The monomer–dimer gas on the square lattice with two types of bond

The infinite square lattice has sites A and B in each cell (r₁,r₂). With a bare letter meaning cell 0, the bonds of type 1 are the translates of A–A(0,1), A–B and A–B(−1,0); those of type 2 are the translates of B–B(0,1). Dimers cover bonds, no two sharing a site, with activity 3z on type 1 and z on type 2, where z = 1. Bound the pressure p = lim (ln Z)/N per site.

Bounds are rounded outwards (lower ones down, upper ones up). Gaps and percentages come from the printed numbers.

By Heilmann–Lieb the matching polynomial's roots are real, with squares x ≤ 4×9 = 36, as a path continues along bonds of total weight at most 9. So p is the mean of g(x) = ½ ln(1 + x), whose derivatives alternate in sign. By Godsil, ⟨xᵏ⟩ counts closed walks of length 2k on the tree of self-avoiding paths, each outward step weighted by its activity over z.

From A, the paths of 1, 2, … steps weigh 12, 84, 588, 4260, 30180, and the closed walks of 2, 4, … steps 12, 12² + 2×3×9 + 2×3×5 = 228, 12³ + 2×12×84 + 2×3×9² + 2×3×5² + 588 = 4968, then 115860 and 2815800.
From B, the paths of 1, 2, … steps weigh 8, 68, 536, 3524, 25304, and the closed walks of 2, 4, … steps 8, 8² + 2×3×9 + 2×7 = 132, 8³ + 2×8×68 + 2×3×9² + 2×7² + 536 = 2720, then 61876 and 1485360.
With two rings of 4 bonds per cell, of total weight 54, the mean first departs from that on the tree of all non-reversing paths at k = 4: 89084 − 8×54/2 = 88868.

For k = 0, 1, …, the moments mₖ = ⟨xᵏ⟩ begin 1, 10, 180, 3844, 88868, 2150580, 53621328, 1365533592. The means of (36 − x)xᵏ begin 26, 180, 2636, 49516, 1048668, 23799552.

A Gauss, Radau or Lobatto rule replaces the spectrum by a few weighted nodes with the same moments up to order K, fixing none, one or both ends of x's range as nodes. The others are the roots of a polynomial that is orthogonal under the weight which vanishes at those ends. The rule integrates a Hermite interpolant of g, whose remainder has one sign, so rules with a node at 0 give lower bounds and the others upper bounds.
K = 1: Lobatto gives (13/18) g(0) + (5/18) g(36), so p ≥ 0.501.
   Gauss gives g(10), so p ≤ 1.199.
K = 2: Radau gives (4/9) g(0) + (5/9) g(18), so p ≥ 0.817.
   Radau gives (169/189) g(90/13) + (20/189) g(36) ≈ 0.9254 + 0.1911, so p ≤ 1.117.
K = 3: Lobatto gives 0.3808 g(0) + 0.57556 g(659/45) + 0.043647 g(36) ≈ 0 + 0.791 + 0.079, so p ≥ 0.870.
   Gauss, from the roots of 20x² − 511x + 1510, gives 0.6482 g(3.410) + 0.3518 g(22.14) ≈ 0.481 + 0.553, so p ≤ 1.034.
K = 4: Radau, from the roots of 755x² − 24595x + 152488, gives 0.2783 g(0) + 0.47112 g(8.3300) + 0.25058 g(24.246) ≈ 0 + 0.5261 + 0.4045, so p ≥ 0.930.
   Radau, from the roots of 4517x² − 101617x + 245548, gives 0.59011 g(2.7534) + 0.39251 g(19.743) + 0.01738 g(36) ≈ 0.3903 + 0.5951 + 0.0314, so p ≤ 1.017.
K = 5: Lobatto, from the roots of 61387x² − 1819877x + 9764206, gives 0.2507 g(0) + 0.4518 g(7.034) + 0.2905 g(22.61) + 0.007043 g(36) ≈ 0 + 0.4707 + 0.4592 + 0.0127, so p ≥ 0.942.
   Gauss, from the roots of 21219x³ − 851123x² + 8370796x − 12071656, gives 0.46965 g(1.735) + 0.34327 g(12.84) + 0.18708 g(25.53) ≈ 0.236 + 0.451 + 0.307, so p ≤ 0.994.

Gaps are relative to the last row's midpoint, p ≈ 0.973, and K = 9 is skipped.
K | p ≥ | p ≤ | gap/p
6 | 0.959 | 0.989 | 3.1%
7 | 0.962 | 0.981 | 2.0%
8 | 0.967 | 0.980 | 1.3%
10 | 0.9711 | 0.9755 | 0.45%
11 | 0.9715 | 0.9744 | 0.30%
These rules and 11 exact moments took 0.08 s. The Mayer series begins 5 − 45 + 1922/3 − 22217/2 ≈ −10508, with growing terms. At K = 8, knowing only x ≤ 72 gives p ≤ 0.981, and having no ceiling p ≤ 0.981, which multiply the gap by 1.1 and 1.1.

The covered share of the sites is ρ = ⟨zx/(1 + zx)⟩. Its derivatives in x alternate too, and the rules without the top node are Padé approximants. These are the first few.
ρ ≤ 10z/(1 + 10z) ≤ 0.9091
ρ ≥ 10z/(1 + 18z) ≥ 0.5263
ρ ≤ (200z + 1510z²)/(20 + 511z + 1510z²) ≤ 0.8379
ρ ≥ (7550z + 110050z²)/(755 + 24595z + 152488z²) ≥ 0.6612
ρ ≤ (212190z + 4691810z² + 12071656z³)/(21219 + 851123z + 8370796z² + 12071656z³) ≤ 0.7965
K = 11 gives 0.744 ≤ ρ ≤ 0.757. The Bethe approximation, which ignores rings, gives p ≈ 0.9704, and that lies 0.11% of p below the lower bound.